Nucleation of superconductivity in a film in a stepped magnetic field

The linearized Ginzburg–Landau operator H = −∂²/∂x² + (−i∂/∂y − A(x))² acts in the continuum strip, with ψ = 0 at x = 0 and ∂ψ/∂x = 0 at x = 3. The field B = A′ is 0 for 0 < x < 1.5 and 0.5 for 1.5 < x < 3, and A(0) = 0. Enclose E, the bottom of the spectrum.

Bounds are rounded outwards (lower ones down, upper ones up), and the least values of G and the parabolas' minima are rounded down. Gaps come from the printed numbers.

Here A = 0 and ½x − 0.75 in turn. For ψ = e^(iky)f(x), the potential for f is (A − k)², with lowest level E(k).

From above, take f = 7x − x² on 0 < x < 3.
x | ∫f² | ∫f′² | ∫Af² | ∫A²f²
0 to 1.5 | 1557/40 | 93/2 | 0 | 0
1.5 to 3 | 6687/40 | 21/2 | 89559/1280 | 164187/4480
The best k is ⟨A⟩ ≈ 0.3395, with energy 0.2766 + 0.1778 − 0.1153, so E ≤ 0.340.

At k = 0.3, for any continuous F, expanding ∫(f′ + Ff)² ≥ 0 bounds E(k) by the least of G = F′ − F² + (A − 0.3)².
x | F | G | least
0 to 0.25 | −2 + 4.08x | 0.17 + 16.32x − 16.6464x² | 0.170
0.25 to 0.5 | −1.25 + 1.08x | −0.3925 + 2.7x − 1.1664x² | 0.209
0.5 to 0.75 | −1.01 + 0.6x | −0.3301 + 1.212x − 0.36x² | 0.185
0.75 to 1 | −0.86 + 0.4x | −0.2496 + 0.688x − 0.16x² | 0.176
1 to 1.25 | −0.78 + 0.32x | −0.1984 + 0.4992x − 0.1024x² | 0.198
1.25 to 1.5 | −0.68 + 0.24x | −0.1324 + 0.3264x − 0.0576x² | 0.185
1.5 to 1.75 | −0.68 + 0.24x | 0.8801 − 0.7236x + 0.1924x² | 0.203
1.75 to 2 | −0.68 + 0.24x | 0.8801 − 0.7236x + 0.1924x² | 0.199
2 to 2.25 | −0.68 + 0.24x | 0.8801 − 0.7236x + 0.1924x² | 0.202
2.25 to 2.5 | −0.59 + 0.2x | 0.9544 − 0.814x + 0.21x² | 0.186
2.5 to 2.75 | −0.49 + 0.16x | 1.0224 − 0.8932x + 0.2244x² | 0.191
2.75 to 3 | −0.27 + 0.08x | 1.1096 − 1.0068x + 0.2436x² | 0.183
The boundary term has the right sign, as F(3) = −0.03 ≤ 0, so E(0.3) ≥ 0.170, against an uncertified estimate of 0.337.

A ranges from 0 to 0.75, and beyond those k the potential only rises. In between, E(k) − k² is a minimum of functions linear in k, so it's concave and lies above its chords. Fine step potentials bound E(k) at each node:
k | E(k) ≥ | parabola below E back to the last node (rounded) | its minimum
0 | 0.440 | – | –
0.3 | 0.336 | k² − 0.6467k + 0.4400 | 0.336 at 0.3
0.4 | 0.338 | k² − 0.6800k + 0.4500 | 0.334 at 0.34
0.75 | 0.486 | k² − 0.7271k + 0.4689 | 0.338 at 0.4
The weakest stretch, 0.3 to 0.4, gives E ≥ 0.334.

Finite elements at k = 0.342 give E ≤ 0.335204. Adding nodes where the bound is weakest, with each E(k) bounded to five places:
nodes | weakest k | lower | gap/max abs(B) | seconds
2 | 0.34 | 0.321 | 0.028 | 0.07
4 | 0.34 | 0.33495 | 5.1e-4 | 0.1
5 | 0.34 | 0.335168 | 7.2e-5 | 0.1
With 5 nodes, the parabolas stay above the unrounded upper bound outside [0.3, 0.4], so any minimizing k lies there.

At k = 0.342, ⟨x⟩ ≈ 2.12, ⟨(A − k)²⟩ ≈ 0.0607 and E″ ≈ 1.8, and the regions hold 0.1759 and 0.8241 of the state (uncertified).